Density-matrix bounds for the H₆⁻ octahedron as it expands, (7e, 6o)

The 6 protons form an octahedron, whose edges all have the length r = 0.8, 1, 1.3, 1.6, 2, 2.5 and 3 Å. At each point H is the Coulomb Hamiltonian of 7 electrons in the 6 natural orbitals of a ²B₂u CASSCF/cc-pVDZ solution. This finite model is defined by its integrals in double precision, and its lower bounds say nothing about the continuum.

Orbitals at 1 Å (D2h labels; main atomic weights):
1 (ag): σ; H1/H3/H5/H6 1s 62%, H2/H4 1s 32%
2 (b₁u): nonbonding; H5/H6 1s 95%
3 (b₃u): nonbonding; H1/H3 1s 95%
4 (b₂u): nonbonding; H2/H4 1s 98%
5 (ag): σ*
6 (ag): σ*; H2/H4 1s 54%, H1/H3/H5/H6 1s 36%, non-valence 10%

E(r) is H's lowest doublet eigenvalue, in millihartree (mEh) from −2.821 hartree. The correlation energy will mean its depth below Φ, the high-spin determinant of these orbitals with most weight in that state. How do the lower bounds hold up along this path, and what do they prove about its shape?

Energy bounds are rounded outwards (lower ones down, upper ones up). The gaps and percentages that follow come from the printed numbers, and are rounded up where marked ≤.

⟨H⟩ is linear in the one- and two-electron density matrices (the moments), so its minimum under conditions that every state obeys is a lower bound, here certified in interval arithmetic. The minimizing moments are called the optimum. With annihilators a, occupations n = a†a and their total N, ⟨B†B⟩ ≥ 0 for any linear combination B of monomials aa (D), a†a† (Q) or a†a (G). For aaa (T1) or a†aa (T2), the three-electron terms cancel in ⟨B†B + BB†⟩ ≥ 0. With S_z = S = 1/2, the sum rules are ⟨X(N↑ − 4)⟩ = ⟨X(N↓ − 3)⟩ = ⟨XS₊⟩ = 0 for X = 1 or a†a.

Full CI gives the trial state Ψ (²B₂u), which is numerically exact, so the gaps below are the lower bounds' own slack.
r | natural occupations | weight of Φ | correlation energy | E ≤
0.8 Å | 2.00 1.98 1.98 1.00 0.02 0.02 | 0.98 | 30.7 | 355.258
1 Å | 1.99 1.97 1.97 1.00 0.04 0.03 | 0.96 | 41.6 | −41.330
1.3 Å | 1.98 1.93 1.93 1.00 0.09 0.06 | 0.91 | 67.6 | −207.763
1.6 Å | 1.95 1.85 1.85 1.00 0.20 0.15 | 0.81 | 109 | −213.157
2 Å | 1.89 1.67 1.67 1.00 0.42 0.35 | 0.61 | 190 | −179.03
2.5 Å | 1.84 1.48 1.48 1.00 0.63 0.58 | 0.44 | 291 | −147.28
3 Å | 1.88 1.31 1.31 1.00 0.77 0.74 | 0.35 | 375 | −127.897
At 2.5 Å and 3 Å, Φ is a poor reference. It may lie well above the Hartree–Fock determinant, which would make the relative gaps there look smaller.

Lower bounds, with each gap as a share of the correlation energy:
r | DQ | DQG | DQG+T1 | DQG+T1+T2
0.8 Å | 317.2 (124%) | 353.753 (4.9%) | 354.761 (1.6%) | 355.256 (≤ 0.0066%)
1 Å | −105.6 (154%) | −46.03 (11%) | −42.758 (3.4%) | −41.333 (0.0072%)
1.3 Å | −337.3 (192%) | −220.79 (19%) | −212.24 (6.6%) | −207.777 (0.021%)
1.6 Å | −476 (241%) | −238.8 (24%) | −223.60 (9.6%) | −213.539 (0.35%)
2 Å | −532 (186%) | −218.8 (21%) | −196.70 (9.3%) | −182.94 (2.1%)
2.5 Å | −516 (127%) | −187.5 (14%) | −164.24 (5.8%) | −151.91 (1.6%)
3 Å | −467 (90%) | −156.0 (7.5%) | −137.71 (2.6%) | −129.832 (0.52%)
mean seconds | 0.04 | 0.07 | 0.1 | 0.5

Next is the DQG optimum, uncertified. An eigenvalue is the least value of a condition's mean square over B with coefficients of norm 1 (– if above −10⁻⁵). At 1.3 Å, 1.6 Å, 2 Å, 2.5 Å and 3 Å another doublet is so close that the optimum may resemble a mixture of states.
r | DQG gap | largest difference from Ψ's occupations | T1 eigenvalue | T2 eigenvalue | gap closed by T1
0.8 Å | 1.505 | 0.030 | −0.0032 | −0.0056 | 67%
1 Å | 4.70 | 0.14 | −0.0091 | −0.018 | 70%
1.3 Å | 13.027 | 0.28 | −0.024 | −0.037 | 66%
1.6 Å | 25.643 | 0.36 | −0.049 | −0.067 | 59%
2 Å | 39.77 | 0.32 | −0.075 | −0.099 | 56%
2.5 Å | 40.22 | 0.24 | −0.093 | −0.12 | 58%
3 Å | 28.103 | 0.21 | −0.11 | −0.14 | 65%

At 0.8 Å, Ψ has the leading weights |222100⟩ 0.978, |220111⟩ 0.0041, |202111⟩ 0.0041 (digits are occupations of that point's natural orbitals, in order). The DQG optimum violates T1, for example on orbitals 2, 3 [nonbonding] and 5 [σ*]. For B = a₅↓a₃↑a₂↑ (braces are anticommutators), {B†, B} = n₂↑n₃↑n₅↓ + (1−n₂↑)(1−n₃↑)(1−n₅↓) = 1 − n₂↑ − n₃↑ − n₅↓ + n₂↑n₃↑ + n₂↑n₅↓ + n₃↑n₅↓ has the mean 0.0001 in Ψ, but −0.0017 in that optimum. Alone, this inequality, the better of two tried, gives E ≥ 353.777, closing 1.6% of the gap.

At 1 Å, Ψ has the leading weights |222100⟩ 0.964, |122101⟩ 0.0079, |202120⟩ 0.0066. The DQG optimum violates T2, for example on orbitals 4 [nonbonding] and 5, 6 [σ*]. For B = a†₅↑a₆↑a₄↓, {B†, B} = n₄↓(1−n₅↑)n₆↑ + (1−n₄↓)n₅↑(1−n₆↑) = n₅↑ − n₄↓n₅↑ + n₄↓n₆↑ − n₅↑n₆↑ has the mean 0.023 in Ψ, but −0.010 in that optimum. Alone, this inequality gives E ≥ −45.97, closing 1.3% of the gap.

That optimum also violates T1, for example on orbitals 1 [σ], 3, 4 [nonbonding] and 6 [σ*]. Take B₁ = a₄↑a₃↓a₁↓ and B₂ = a₆↑a₄↓a₃↓.
rounded mean of | Ψ | DQG
{B₁†, B₁} = n₁↓n₃↓n₄↑ + (1−n₁↓)(1−n₃↓)(1−n₄↑) = 1 − n₁↓ − n₃↓ − n₄↑ + n₁↓n₃↓ + n₁↓n₄↑ + n₃↓n₄↑ | 0.979 | 0.911
{B₂†, B₂} = n₃↓n₄↓n₆↑ + (1−n₃↓)(1−n₄↓)(1−n₆↑) | 0.014 | −0.001
{B₁†, B₂} = −[n₃↓ + (1−n₃↓)]a†₁↓a†₄↑a₆↑a₄↓ = −a†₁↓a†₄↑a₆↑a₄↓ | −0.072 | −0.069
The last column's −0.001 for B₂ is already impossible, and the cross term makes it worse. For B = B₁ + 8B₂, ⟨B†B + BB†⟩ = 0.911 − 64×0.001 − 16×0.069 = −0.257, against 0.723 in Ψ. Alone, this 2×2 block gives E ≥ −46.01, closing 0.4% of the gap.

At 2.5 Å, where the DQG gap is largest in mEh, Ψ has the leading weights |222100⟩ 0.436, |202111⟩ 0.109, |220111⟩ 0.109. The DQG optimum violates T1, for example on orbitals 2, 3 [nonbonding] and 5 [σ*]. For B = a₅↑a₃↓a₂↓, {B†, B} = n₂↓n₃↓n₅↑ + (1−n₂↓)(1−n₃↓)(1−n₅↑) = 1 − n₂↓ − n₃↓ − n₅↑ + n₂↓n₃↓ + n₂↓n₅↑ + n₃↓n₅↑ has the rounded mean 0.000 in Ψ, but −0.061 in that optimum. Alone, this inequality gives E ≥ −187.2, closing 0.7% of the gap.

That optimum also violates T2, for example on orbitals 1 [σ] and 5, 6 [σ*]. Take B₁ = a†₅↑a₆↓a₅↓ and B₂ = a†₆↑a₆↓a₁↓.
rounded mean of | Ψ | DQG
{B₁†, B₁} = (1−n₅↑)n₅↓n₆↓ + n₅↑(1−n₅↓)(1−n₆↓) = n₅↑ − n₅↑n₅↓ − n₅↑n₆↓ + n₅↓n₆↓ | 0.024 | 0.124
{B₂†, B₂} = n₁↓(1−n₆↑)n₆↓ + (1−n₁↓)n₆↑(1−n₆↓) | 0.124 | 0.033
{B₁†, B₂} = −[n₆↓ + (1−n₆↓)]a†₅↓a†₆↑a₅↑a₁↓ = −a†₅↓a†₆↑a₅↑a₁↓ | −0.028 | −0.091
In the last column the cross term's size exceeds the Cauchy–Schwarz limit √(0.124×0.033) = 0.064. For B = B₁ + 2B₂, ⟨B†B + BB†⟩ = 0.124 + 4×0.033 − 4×0.091 = −0.108, against 0.408 in Ψ. Alone, this 2×2 block gains next to nothing.

One point's lower bound and another's upper bound enclose E(3 Å) − E(1.6 Å), which the trial energies put at 85.26.
conditions | at least | at most | width over that
DQG | −156.0 − (−213.157) = 57.157 | −127.897 − (−238.8) = 110.903 | 63%
DQG+T1 | −137.71 − (−213.157) = 75.447 | −127.897 − (−223.60) = 95.703 | 24%
DQG+T1+T2 | −129.832 − (−213.157) = 83.325 | −127.897 − (−213.539) = 85.642 | 2.7%
DQG+T1 proves that 1.6 Å is the lowest of these points in this orbital space, whereas DQG cannot rule out 1.3 Å or 2 Å.